A particle in a wavy disc with the harmonics 1, 3 and 5

A hard wall follows (0.8ρ cos t, ρ sin t), with ρ = 1 + 0.15 cos t + 0.05 cos 3t + 0.1 cos 5t. Bound the lowest eigenvalue λ of the continuum −∇² inside.

Bounds, including those on the sums u and v, are rounded outwards (lower ones down, upper ones up). Percentages come from the printed bounds.

The area is 0.814π, so Faber–Krahn gives λ ≥ 7.104. In polar coordinates, these two sums solve −∇²ψ = k²ψ exactly, for k = 2.68 and 2.86:

u = J₀(2.68r) + 0.42 J₁(2.68r) cos θ − 0.36 J₂(2.68r) cos 2θ + 0.62 J₃(2.68r) cos 3θ − 1.1 J₄(2.68r) cos 4θ + 8.6 J₅(2.68r) cos 5θ − 13 J₆(2.68r) cos 6θ
v = J₀(2.86r) + 0.51 J₁(2.86r) cos θ − 0.38 J₂(2.86r) cos 2θ + 0.63 J₃(2.86r) cos 3θ − 0.67 J₄(2.86r) cos 4θ + 5.6 J₅(2.86r) cos 5θ − 7.8 J₆(2.86r) cos 6θ

Along the part of the wall that symmetry doesn't repeat, with each term rounded to three decimals and left out if that gives zero:

t | r, θ | u on the wall | v on the wall
0° | 1.040, 0.0° | −0.180 + 0.174 − 0.172 + 0.168 − 0.116 + 0.270 − 0.100 = 0.044 | −0.251 + 0.178 − 0.185 + 0.192 − 0.086 + 0.232 − 0.085 = −0.005
15° | 0.983, 18.5° | −0.113 + 0.184 − 0.133 + 0.085 − 0.026 − 0.010 + 0.026 = 0.013 | −0.190 + 0.196 − 0.145 + 0.098 − 0.020 − 0.008 + 0.023 = −0.046
30° | 0.891, 35.8° | 0.008 + 0.178 − 0.049 − 0.036 + 0.056 − 0.137 + 0.035 = 0.055 | −0.073 + 0.200 − 0.054 − 0.043 + 0.042 − 0.119 + 0.030 = −0.017
45° | 0.906, 51.3° | −0.011 + 0.135 + 0.034 − 0.113 + 0.066 − 0.034 − 0.029 = 0.048 | −0.092 + 0.151 + 0.038 − 0.132 + 0.050 − 0.029 − 0.025 = −0.039
60° | 1.025, 65.2° | −0.163 + 0.075 + 0.111 − 0.157 + 0.018 + 0.211 − 0.079 = 0.016 | −0.236 + 0.078 + 0.119 − 0.180 + 0.013 + 0.182 − 0.067 = −0.091
75° | 1.087, 77.9° | −0.229 + 0.033 + 0.159 − 0.108 − 0.088 + 0.284 + 0.038 = 0.089 | −0.294 + 0.032 + 0.168 − 0.122 − 0.065 + 0.243 + 0.032 = −0.006
90° | 1.000, 90.0° | −0.134 + 0.168 − 0.102 + 0.081 = 0.013 | −0.209 + 0.183 − 0.076 + 0.069 = −0.033
105° | 0.889, 102.1° | 0.012 − 0.046 + 0.141 + 0.072 − 0.046 − 0.118 + 0.013 = 0.028 | −0.069 − 0.052 + 0.157 + 0.084 − 0.035 − 0.102 + 0.011 = −0.006
120° | 0.882, 114.8° | 0.021 − 0.093 + 0.099 + 0.114 + 0.011 − 0.108 − 0.034 = 0.010 | −0.060 − 0.105 + 0.111 + 0.134 + 0.008 − 0.094 − 0.030 = −0.036
135° | 0.906, 128.7° | −0.011 − 0.135 + 0.034 + 0.113 + 0.066 + 0.034 − 0.029 = 0.072 | −0.092 − 0.151 + 0.038 + 0.132 + 0.050 + 0.029 − 0.025 = −0.019
150° | 0.817, 144.2° | 0.116 − 0.190 − 0.045 + 0.030 + 0.041 + 0.092 + 0.022 = 0.066 | 0.035 − 0.220 − 0.050 + 0.035 + 0.032 + 0.081 + 0.019 = −0.068
165° | 0.647, 161.5° | 0.378 − 0.231 − 0.083 − 0.031 − 0.006 + 0.001 + 0.002 = 0.030 | 0.311 − 0.281 − 0.097 − 0.038 − 0.005 + 0.001 + 0.002 = −0.107
180° | 0.560, 180.0° | 0.511 − 0.234 − 0.084 − 0.038 − 0.013 − 0.016 − 0.003 = 0.123 | 0.454 − 0.291 − 0.098 − 0.046 − 0.010 − 0.014 − 0.003 = −0.008

A fine grid with a bound on the second derivative proves u ≥ 0.0065 and v ≤ −0.0039 on the whole wall. As v(0) = 1, a nodal domain of v lies inside, so λ ≤ 2.86² = 8.1796. If u were negative somewhere inside, that nodal domain would have the level 2.68², and so by Faber–Krahn an area of at least 0.8051π. For r ≤ 0.15, |Jₘ(x)| ≤ (x/2)ᵐ/m! gives u ≥ J₀(0.402) − 0.093 > 0. The remaining area 0.7915π is too small. So u is positive, and by Barta λ ≥ 2.68² = 7.1824. Linear programs for the coefficients, which must leave a margin for the gaps in the grid, give:

highest order | lower | upper | gap/upper | time
0 | 4.8 | 18.5 | 74% | 0.2 s
1 | 5.2 | 10.2 | 49% | 0.4 s
2 | 5.95 | 9.39 | 37% | 0.3 s
4 | 6.22 | 8.85 | 30% | 0.3 s
7 | 7.29 | 8.11 | 10% | 0.5 s
11 | 7.52 | 7.86 | 4.3% | 1.1 s
17 | 7.58 | 7.79 | 2.7% | 1.4 s

The best lower bound, 7.58, beats Faber–Krahn by 6.7%.